Anharmonic zero-point energy of fluorostibine

In dimensionless normal coordinates q ∈ ℝ⁶, without rotational and Coriolis terms, model fluorostibine (SMILES [F][SbH2]) by H = Σωᵢ(pᵢ² + qᵢ²)/2 + V₃ + V₄ + 1.5Σqᵢ⁶, with pᵢ = −i∂ᵢ. In cm⁻¹, ω₁ = 1912 (Sb–H stretch), ω₂ = 1907 (Sb–H stretch), ω₃ = 844 (bend), ω₄ = 669 (bend), ω₅ = 636 (bend) and ω₆ = 591 (Sb–F stretch), and

V₃ = −374q₁²q₂ − 200q₁q₄q₅ + 36q₁q₅q₆ − 126q₂³ + 47q₂q₃² + 93q₂q₄² − 40q₂q₄q₆ + 108q₂q₅² − 9.2q₃³ − 11q₄³ − 15q₄²q₆ − 38q₄q₅² − 14q₅²q₆ − 30q₆³,
V₄ = 11(q₁⁴ + q₂⁴) + 65q₁²q₂² − 31q₁²q₃² − 32(q₁²q₄² + q₂²q₄²) − 33q₁²q₅² − 0.69q₁²q₆² + 131q₁q₂q₄q₅ − 24q₂²q₃² − 35q₂²q₅² + 0.25q₃⁴ + 1.3q₃²q₄² + q₃²q₅² + 3.1q₄⁴ + 19q₄²q₅² + 0.38q₄²q₆² + 4.2q₅⁴ + 0.49q₅²q₆² + 2q₆⁴.

These are the leading terms, rounded, of a fit to B3LYP/def2-TZVPP gradients, and the sextic wall is added by hand. Bound the lowest eigenvalue E. All claims are about this model, not about experiment.

Bounds, including any figure marked "at least", are rounded outwards (lower ones down, upper ones up), and the threshold for t is rounded up. Widths and percentages come from the printed numbers.

The wall is needed. Without it, the potential along q = t(0, 1, 1, 0, 0, 0) is 1375.5t² − 88.2t³ − 12.75t⁴, negative beyond t = 7.49, so a wave packet moved out there has arbitrarily low energy.

The harmonic ground state has energy 3279.5, plus ¾(22 + 0.25 + 3.1 + 4.2 + 2) + ¼(65 − 31 − 64 − 33 − 0.69 − 24 − 35 + 1.3 + 1 + 19 + 0.38 + 0.49) = −1.4675 from V₄ and 16.875 from the wall. So E ≤ 3294.9075. At second order, V₃'s mean slopes lower this by 252²/3814 + 13.8²/1688 + 35.5²/1338 + 59.5²/1182 = 20.70, and its three-quantum states by 12.28 (6.10 from q₁²q₂). The result, 3261.93, is no bound.

For polynomials Wᵢ(q), ‖(∂ᵢ + Wᵢ)ψ‖² ≥ 0 says that pᵢ² ≥ ∂ᵢWᵢ − Wᵢ². So E ≥ L if the potential plus Σωᵢ(∂ᵢWᵢ − Wᵢ²)/2 − L is a sum of squares. A semidefinite program finds W and Gram matrices of sizes 50 and 34, which are then made exact and checked. The slack is the distance from L to the best upper bound, 3263.09, relative to the 31.8 by which the harmonic state lies above that.

terms in Wᵢ | coefficients | L | slack | time
linear | 24 | 1906.7 | 4270% | 1.5 s
linear, and qᵢ², qᵢ³ | 34 | 2782.0 | 1510% | 1.0 s
any quadratic (without qᵢ³) | 92 | 2383.2 | 2770% | 1.2 s
cubic in qᵢ and one other mode | 132 | 3166.9 | 302% | 1.3 s
any cubic | 268 | 3252.6 | 33% | 3.3 s

Ritz's method gives E ≤ 3274.59 with up to 2 quanta (28 states), 3263.26 with up to 4 quanta (210 states), 3263.12 with up to 6 quanta (924 states) and 3263.09 with up to 10 quanta (8008 states).

The last certificate's largest terms are

W₁ ≈ 0.996q₁ − 0.132q₁q₂ − 0.052q₄q₅ + 0.016q₂q₄q₅
W₂ ≈ 0.993q₂ − 0.099 − 0.065q₂² − 0.059q₁²
W₃ ≈ 1.001q₃ + 0.033q₂q₃ − 0.027q₁²q₃ − 0.017q₂²q₃
W₄ ≈ 0.991q₄ − 0.073q₁q₅ + 0.069q₂q₄ + 0.038q₁q₂q₅
W₅ ≈ 0.989q₅ + 0.086q₂q₅ − 0.077q₁q₄ + 0.04q₁q₂q₄
W₆ ≈ 1.008q₆ − 0.065 − 0.049q₆² − 0.016q₂q₄

To first order, −374q₁²q₂ calls for 2·(−374)/5731 = −0.13 as the coefficient of q₁q₂ in W₁; the optimum has −0.13. The dual program is a relaxation: it minimizes the energy over moments of q that obey just these inequalities. The next table gives the fall in L when one Wᵢ alone is kept linear, and uncertified moments for linear W / cubic W / the best Ritz state.

mode | loss | ⟨q⟩ | ⟨q²⟩ | ⟨q⁴⟩
1 (1912) | 82 | 0 | 0.886 / 0.518 / 0.512 | 11.39 / 0.76 / 0.78
2 (1907) | 92 | −0.044 / 0.132 / 0.129 | 0.899 / 0.535 / 0.528 | 11.31 / 0.82 / 0.85
3 (844) | 4.6 | 0.043 / 0.017 / 0.016 | 0.741 / 0.509 / 0.504 | 7.29 / 0.78 / 0.75
4 (669) | 5.7 | 0.177 / 0.054 / 0.052 | 1.208 / 0.507 / 0.500 | 19.39 / 0.78 / 0.74
5 (636) | 3.3 | 0 | 1.222 / 0.503 / 0.497 | 19.94 / 0.77 / 0.73
6 (591) | 15 | 0.025 / 0.096 / 0.092 | 0.562 / 0.506 / 0.499 | 2.67 / 0.77 / 0.74

Of the first row's slack, the second row (one-mode terms) removes 65%, and the fourth (those and pairs of modes) 93%. For this model of fluorostibine, 3252.6 ≤ E ≤ 3263.09, a width of 0.32% of E. The harmonic value 3279.5 is too high by at least 16, and the second-order one is not excluded. With the wall raised from 1.5, the same methods give [3274, 3296] (width 22) at 4.5 and [3339, 3385] (width 46) at 15.

Gaps and ratios use the printed bounds unless stated. Intermediate decimals and uncertified values are each rounded from full precision. The final lower bound is the row 'any cubic', and needs its whole certificate, not just the terms printed.